Rydberg blockade on a 15-site patch of the kagome lattice, at detuning Δ = 4

15 atoms sit on a triangular grid of spacing 1 (dots are empty):
   .   1   2   .
 .   3   .   4   .
   5   6   7   8
 9   .  10   .  11
   .  12  13   .
 .  14   .  15   .
A radius of 2.3 blockades 57 pairs. No such pair may be doubly excited. In units of half the Rabi frequency, H = −Σ σˣᵢ − Δk on the allowed configurations, where k counts excited atoms and Δ = 4. Bound the lowest energy E₀.

Bounds, including those on Hψ/ψ, ⟨k⟩ and the cliques' levels, are rounded outwards (lower ones down, upper ones up). Widths come from the printed bounds.

Keeping the blockade only inside the cliques {1,2,3,4,6,7}, {5,9}, {8,11}, {10,12,13,14,15} enlarges the space, which can only lower the energy. Each clique is then a superatom whose drive grows as √size, with lowest level −(4 + √(16 + 4×6))/2 > −5.163, −(4 + √(16 + 4×5))/2 = −5 and −(4 + √(16 + 4×2))/2 > −4.45, so E₀ ≥ −5.163 − 5 − 2×4.45 = −19.063.

Off-diagonal elements are ≤ 0, so E₀ ≥ min Hψ/ψ for any ψ > 0 (Barta). The N(k) configurations with k excitations leave at most F(k) atoms free to be excited. Take ψ = 1.27ᵏ. Then Hψ/ψ (last column) is lowest for an excited set that leaves the most free:
k | N | such a set | its free atoms | F | −k/1.27 − 4k − 1.27F ≥
0 | 1 | {} | {1…15} | 15 | −19.05
1 | 15 | {14} | {1…8,11} | 9 | −16.22
2 | 48 | {9,15} | {1,2,4,7,8} | 5 | −15.93
3 | 34 | {1,8,9} | {15} | 1 | −15.64
4 | 2 | {1,8,9,15} | {} | 0 | −19.15
So this ψ gives E₀ ≥ −19.15. From above, ψ = 16ᵏ weights the rows by N×256ᵏ, mostly k = 3 (6.2%) and k = 4 (93.7%). The unrounded weights give ⟨k⟩ ≥ 3.937, so E₀ ≤ −(4 + 2/16)⟨k⟩ ≤ −16.24.

Now let ψ be any function of k. Barta gives E₀ ≥ −17.22 if every ratio r(k) = ψ(k+1)/ψ(k) has F(k)r(k) ≤ 17.22 − 4k − k/r(k−1). Rounding each down:
  r(0) = 17.22/15 → 1.148
  r(1) = (17.22 − 4 − 1/1.148)/9 → 1.372
  r(2) = (17.22 − 8 − 2/1.372)/5 → 1.552
  r(3) = (17.22 − 12 − 3/1.552)/1 → 3.287
and finally 17.22 − 16 − 4/3.287 ≈ 0.0031 ≥ 0. This is a tridiagonal eigenproblem with squared off-diagonals (k+1)F(k) = 15, 18, 15, 4. Rayleigh's upper bound replaces F(k) by its mean (k+1)N(k+1)/N(k), giving 15, 2²×48/15 ≈ 12.8, 3²×34/48 ≈ 6.38, 4²×2/34 ≈ 0.941.

Or each excited atom brings its own factor:
atoms | neighbours | factor | true occupation ≈
14, 15 | 14: {9,10,12,13,15} | 2 | 0.47
1, 2 | 1: {2…7} | 1.99 | 0.47
9, 11 | 9: {3,5,6,10,12,14} | 2.01 | 0.47
5, 8 | 5: {1,3,6,7,9,10,12} | 2.01 | 0.47
3, 4 | 3: {1,2,4,5,6,7,9,10} | 0.36 | 0.0002
12, 13 | 12: {5,6,7,9,10,13,14,15} | 0.36 | 0.0002
6, 7 | 6: {1…5,7,8,9,10,12,13} | 0.2 | 0.0001
10 | 10: {3…9,11…15} | 0.11 | <0.0001
Of the 100 configurations, none is worse than the first of these three:
  {3,11,12} excited, none free: −12 − 2/0.36 − 1/2.01 ≥ −18.054
  {3,8,12} excited, none free: −12 − 2/0.36 − 1/2.01 ≥ −18.054
  {2,5,11,14} excited, none free: −16 − 1/1.99 − 2/2.01 − 1/2 ≥ −17.998
So E₀ ≥ −18.054, against −19.15 with one factor.

Barta's and Rayleigh's bounds, each optimized separately, with parameters counted after symmetry and widths relative to the 0.9512 that driving provably gains below −16:
  ψ(k), from the two tridiagonal eigenvalues (4 parameters): [−17.2178, −16.2779], 98.8%
  a factor per excited atom (8 parameters): [−17.9957, −16.5138], 156%
  × a function of k (11 parameters): [−17.0430, −16.5562], 51%
  × a factor per free atom (19 parameters): [−16.9903, −16.9323], 6.1%
  × pair factors at distance 2 in the blockade graph (37 parameters): [−16.9574, −16.9418], 1.6%
  eigenvector (all 100 configurations): [−16.9513, −16.9512]

Eigenvectors also give E₀ ≥ −16.0095 at Δ = 3.75 and −17.8995 at 4.25. By concavity in Δ, the ground state's ⟨k⟩ lies between 4(16.9512 − 16.0095) = 3.7668 and 4(17.8995 − 16.9512) = 3.7932. So a measurement finds one of the 2 maximum independent sets with probability ≥ ⟨k⟩ − 3 ≥ 0.7668 (numerically 0.80).